Ground-state phase diagram of the hard-core lattice gas on the centred rectangular lattice

The infinite centred rectangular lattice consists of the integer points (x, y) with x + y even, with metric R² = x² + 2y². Each site has an occupation n = 0 or 1, and H = Σ V nᵢnⱼ − Σ μ nᵢ, counting each pair once, with couplings labelled by symmetry class. No two particles may form a pair of class 1 or 2.

class | R² | example | pairs per site
1 | 3 | (0,0) to (1,1) | 2
2 | 4 | (0,0) to (2,0) | 1
4 | 11 | (0,0) to (3,1) | 2
5 | 12 | (0,0) to (2,2) | 2

Bound the ground-state energy per site, E₀, for all real V₄, V₅ and μ.

With spatial averages θ = ⟨n⟩ and P = ⟨nᵢnⱼ⟩, the energy per site is E = −μθ + 2V₄P₄ + 2V₅P₅. An inequality that holds in every state of a small cluster can be averaged over all the cluster's symmetry images. That makes it a linear constraint on these moments in any configuration, periodic or not. Below, a, b, c, … are the values on a cluster's sites, in order, and brackets give the classes of their pairs.

On the triangle a (1,−1), b (0,0), c (3,1) [ab excluded; bc in class 4; ac in 5], the integer N = a+b−c has ⟨N⟩ = θ and ⟨N²⟩ = 3θ − 2P₄ − 2P₅, so N(N−1) ≥ 0 gives L₁ = θ − P₄ − P₅ ≥ 0.
On the parallelogram a (0,0), b (2,0), c (−1,1), d (1,1) [ab, ac, ad, bd, cd excluded; bc in 4], N = a+b+c+d has ⟨N⟩ = 4θ and ⟨N²⟩ = 4θ + 2P₄, so (N−1)(N−2) ≥ 0 gives L₂ = 1 − 4θ + P₄ ≥ 0.

These, with the obvious P₄ ≥ 0 and P₅ ≥ 0, enclose a polytope with 4 vertices. As E is linear, its least value at a vertex bounds E₀ from below.

vertex | k with Lₖ = 0 | θ | P₄ | P₅ | E
I | 1 | 0 | 0 | 0 | 0
II | 1, 2 | 1/3 | 1/3 | 0 | (2V₄ − μ)/3
III | 1, 2 | 1/4 | 0 | 1/4 | (2V₅ − μ)/4
IV | 2 | 1/4 | 0 | 0 | −μ/4

Periodic structures realize these:
I: the empty lattice.
II: particles only where x ≡ 0 mod 3 (3-site cell).
III: particles only at (0,0), with periods (2,2), (2,−2) (4-site cell).
IV: particles only where x ≡ 0 mod 4 (4-site cell).

As all 4 are realized, the bound is always exact. A realized vertex is a ground state wherever no adjacent vertex (in brackets) is lower:
I: 2V₄ ≥ μ (II), 2V₅ ≥ μ (III), μ ≤ 0 (IV).
II: μ ≥ 2V₄ (I), 6V₅ + μ ≥ 8V₄ (III), μ ≥ 8V₄ (IV).
III: μ ≥ 2V₅ (I), 8V₄ ≥ 6V₅ + μ (II), V₅ ≤ 0 (IV).
IV: μ ≥ 0 (I), 8V₄ ≥ μ (II), V₅ ≥ 0 (III).

The last table starts from the box in which each moment has its own range, and admits the Lₖ by cluster size. It counts the region's vertices and those that a structure realizes. The searches whose results were kept took under 0.01 s, with candidate clusters and inequalities already listed.

inequalities | vertices | realized | relative volume
none | 8 | 1 | 288
up to 3 sites | 4 | 1 | 48.0
up to 4 sites | 4 | 4 | 1.00